The order of the low levels of BeHeH⁵⁺ (equilateral triangle, R = 2 bohr)

Two electrons move in the continuum around fixed nuclei: Be, He and H form an equilateral triangle of side R, where R = 2. In atomic units Ĥ = h₁ + h₂ + 1/r₁₂, with h = −∇²/2 − 4/r_Be − 2/r_He − 1/r_H. Energies omit the nuclear repulsion, 2/2 + 4/2 + 8/2 = 7. The point group is Cs, with Be at (0.76, 0, 0), He at (−1.13, 0.65, 0) and H at (−0.76, −1.31, 0). Levels are numbered 1¹A′, 2¹A′, … in each sector. How much of their order can be proved?

Bounds are rounded outwards (lower ones down, upper ones up). Gaps come from the printed numbers.

The states of h below −2.05 are counted by the eigenvalues above 1 of its Birman–Schwinger kernel. Expanding that in 1518 Sturmians, with a bound on the rest, shows that eigenvalue number 12 is at most 0.962, so there are only 11: 8×a′ + 3×a″. Gaussian orbitals |i⟩ approximate those, and 7×a′ + 2×a″ more allow for correlation. Bounds on their residuals prove h ≥ Σ eᵢ|i⟩⟨i| − 2.05(1 − P), where P projects on all 20. These are the main ones used below, with their radius about the centre of charge, their mean inverse distance from each kind of centre (which shows where they sit) and their e:

orbital | √⟨r²⟩ | ⟨1/r_Be⟩ | ⟨1/r_He⟩ | ⟨1/r_H⟩ | e
1a′ | 0.861 | 4.00 | 0.50 | 0.50 | −9.508
2a′ | 1.31 | 0.66 | 1.74 | 0.58 | −4.674
3a′ | 1.38 | 0.87 | 0.71 | 0.91 | −3.698
1a″ | 1.39 | 1.01 | 0.52 | 0.50 | −3.441
4a′ | 1.4 | 1.00 | 0.97 | 0.46 | −3.308
5a′ | 1.8 | 1.05 | 0.39 | 0.40 | −3.131

Without repulsion a configuration has its bare energy, the sum of its e. A state with an electron outside P is only known to lie above −9.508 − 2.05 = −11.558, a ceiling on every bound from these orbitals. Bazley's projection restores part of the repulsion: by Cauchy–Schwarz, 1/r₁₂ is at least the operator that is (Q r₁₂ Q)⁻¹ on a set Q of configurations and 0 elsewhere, so that replacement lowers every level. Here Q holds all 400 products, and the true Ĥ in the same space gives upper bounds (12 s). Each gap is relative to the level's distance below the one-electron ion at −9.504.

level | leading configuration (uncertified) | its bare energy | lower | upper | gap
1¹A′ | (1a′)² 98% | −9.508 − 9.508 = −19.016 | −16.905 | −16.652 | 3.5%
1³A′ | 1a′ 2a′ 98% | −9.508 − 4.674 = −14.182 | −13.596 | −13.588 | 0.20%
2¹A′ | 1a′ 2a′ 97% | −9.508 − 4.674 = −14.182 | −13.575 | −13.560 | 0.37%
2³A′ | 1a′ 3a′ 93% | −9.508 − 3.698 = −13.206 | −12.503 | −12.478 | 0.84%
3¹A′ | 1a′ 3a′ 90% | −9.508 − 3.698 = −13.206 | −12.462 | −12.422 | 1.4%
1³A″ | 1a′ 1a″ 95% | −9.508 − 3.441 = −12.949 | −12.128 | −12.091 | 1.4%
1¹A″ | 1a′ 1a″ 90% | −9.508 − 3.441 = −12.949 | −12.077 | −12.018 | 2.3%
3³A′ | 1a′ 4a′ 88% | −9.508 − 3.308 = −12.816 | −12.028 | −11.980 | 1.9%
4¹A′ | 1a′ 4a′ 91% | −9.508 − 3.308 = −12.816 | −11.944 | −11.842 | 4.4%
4³A′ | 1a′ 5a′ 89% | −9.508 − 3.131 = −12.639 | −11.843 | −11.795 | 2.1%
5¹A′ | 1a′ 5a′ 88% | −9.508 − 3.131 = −12.639 | −11.767 | −11.674 | 4.3%

The same calculation puts every other level at −11.616 or above, so exactly 6·1 + 5·3 = 21 states lie lower, counting each level's spin and spatial degeneracy. The proved order is 1¹A′ < 1³A′ < 2¹A′ < 2³A′ < 3¹A′ < 1³A″ < {1¹A″, 3³A′} < {4¹A′, 4³A′} < 5¹A′, with overlapping enclosures in braces.

Separate Temple–Lehmann bounds with correlated Gaussians narrow 1¹A′ to [−16.6685886, −16.6685517], 1³A′ to [−13.588805, −13.588574], 2¹A′ to [−13.56226, −13.56168] and 1³A″ to [−12.10656, −12.10457].

Where one configuration makes up at least half of both a triplet and a singlet of the same symmetry, the best of these enclosures test Hund's rule. The means are those of the pure configuration in each spin:

configuration | levels | ⟨r₁₂⟩ | ⟨1/r₁₂⟩ | singlet − triplet | lower level
1a′ 2a′ | 1³A′, 2¹A′ | 1.83, 1.81 | 0.617, 0.663 | [0.026314, 0.027125] | triplet
1a′ 3a′ | 2³A′, 3¹A′ | 1.55, 1.50 | 0.782, 0.885 | [0.016, 0.081] | triplet
1a′ 1a″ | 1³A″, 1¹A″ | 1.32, 1.25 | 0.913, 1.05 | [0.02757, 0.08856] | triplet
1a′ 4a′ | 3³A′, 4¹A′ | 1.49, 1.43 | 0.858, 1.02 | [0.036, 0.186] | triplet
1a′ 5a′ | 4³A′, 5¹A′ | 1.40, 1.36 | 0.855, 1.03 | [0.028, 0.169] | triplet